24 + 7 unequal charges on the sphere S³ with the Coulomb repulsion 1/r

31 classical particles lie on the unit sphere in ℝ⁴: 24 of kind A with charge q = 1 and 7 of kind B with charge q = 4. A pair at chord distance r has the energy qq′ times 1/r. Enclose the lowest total energy E₀.

Bounds are rounded outwards (lower ones down, upper ones up). Unless stated otherwise, gaps come from the printed bounds.

With t = x·y = 1 − r²/2, two unit charges have f(t) = 1/(2 − 2t)^(1/2). The zonal polynomials of S³ are P₁ = t, P₂ = (4t² − 1)/3, P₃ = 2t³ − t, P₄ = (16t⁴ − 12t² + 1)/5, … By the addition theorem, Σ_ij z_i z_j P_k(t_ij) ≥ 0 for any weights z.

First take z = q. Then any h = Σ c_k P_k ≤ f with c₁, c₂, … ≥ 0 gives E₀ ≥ [2704c₀ − 136h(1)]/2, as Σq = 52 and Σq² = 136. That is the Delsarte–Yudin problem for M = 338/17 ≈ 19.882 equal particles. If their low multipoles vanished, a particle's partners would have Σ t^j = M⟨t^j⟩ − 1, with the uniform average ⟨t^j⟩, that is −1, 3.9706, −1, 1.4853, −1, … The best h of degree m touches f at the nodes t of their Gauss or Radau rule, with weights w, and proves 68 Σ w f. The table uses the unrounded t and w.
m | t (w) | f(t) | lower bound
1 | −0.053 (18.88) | 0.6891 | 884.7
2 | −1 (3.55), 0.166 (15.33) | 0.5000, 0.7743 | 928.0
3 | −0.559 (8.46), 0.357 (10.43) | 0.5664, 0.8820 | 950.9
4 | −1 (0.99), −0.410 (8.93), 0.407 (8.97) | 0.5000, 0.5955, 0.9179 | 954.85

A single h touches f at the same t for all pairs, whatever their charges. Instead give pairs of the kinds a and b their own h_ab = c_ab + Σ G_k[a, b] P_k ≤ f. If the matrices G_k are positive semidefinite, each multipole term T_k = ½ Σ_ij q_i q_j G_k[a_i, a_j] P_k(t_ij) is nonnegative, and E is a constant plus Σ_pairs qq′(f − h_ab) + Σ T_k. A certificate of degree 4, checked in interval arithmetic, is
h_AA = 0.80306 + 0.5403 P₁ + 0.3763 P₂ + 0.2375 P₃ + 0.0984 P₄
h_AB = 0.79547 + 0.4924 P₁ + 0.2999 P₂ + 0.1446 P₃ + 0.0416 P₄
h_BB = 0.78229 + 0.4488 P₁ + 0.2391 P₂ + 0.0902 P₃ + 0.0176 P₄
The G_k pass an exact positivity test, with determinants 2.9×10⁻⁵, 3.3×10⁻⁵, 0.00051, 1.3×10⁻⁶. The constant is qq′c_ab for each pair, less ½q² Σ_k G_k[a, a] for each particle:
E₀ ≥ 276 × 0.80306 + 672 × 0.79547 + 336 × 0.78229 − 12 × 1.2525 − 56 × 0.7957 = 959.46064.

Semidefinite programs give the best certificates. The middle columns are the dual optimum's nearest shell with at least 0.05 partners, as t (partners), and are uncertified.
degree | A around A | A around B | B around B | lower bound | seconds
1 | 0.011 (23) | −0.049 (24) | −0.113 (6) | 885.3 | 0.08
2 | 0.265 (19.35) | 0.171 (18.54) | 0.066 (5.27) | 929.3 | 0.1
4 | 0.605 (9.04) | 0.4 (11.66) | 0.187 (3.88) | 959.51 | 0.2
5 | 0.66 (6.97) | 0.422 (11.19) | 0.176 (3.95) | 961.81 | 0.3
7 | 0.674 (5.63) | 0.461 (10.54) | 0.215 (2.99) | 963.161 | 0.4
12 | 0.673 (5.45) | 0.461 (10.86) | 0.214 (2.8) | 963.166 | 0.7
20 | 0.674 (5.42) | 0.461 (10.92) | 0.214 (2.77) | 963.166 | 1.2

The best of 800 numerical descents has its nearest pairs in these ranges (up to four in a row).
pairs | t (partners) | energy of all such pairs
A around A | 0.75 to 0.49 (5.33), 0.38 to −0.56 (15.25), −0.63 to −0.7 (1), −0.83 to −0.91 (1.42) | 218.473
A around B | 0.54 to 0.42 (9.57), 0.35 to 0.34 (0.43), 0.28 to 0.24 (0.86), 0.1 (0.14) | 514.892
B around B | 0.24 to 0.11 (3.14), −0.35 to −0.42 (2.29), −0.9 (0.57) | 230.282
So 963.166 ≤ E₀ ≤ 963.647. Relative to the correlation energy (the 126.2 saved over random positions), the gap is 7.0% with a single h of degree 4, and with matrices 62% at degree 1, 27% at 2, 3.3% at 4, 1.5% at 5, 0.39% at 7, 0.38% at 12 and 0.38% at 20.

From unrounded values, the last gap comes from f − h on AB pairs (34%), T₆ (17%), f − h on AA pairs (16%), f − h on BB pairs (8%) and other terms, each no larger (25% in all). In the degree-20 certificate, the top eigenvectors of G₁, G₂, …, times the charges, weight a B 3.52, 2.91, 2.1, 1.14, 0.1, −1, −1.83 times as much as an A, against the charge ratio 4.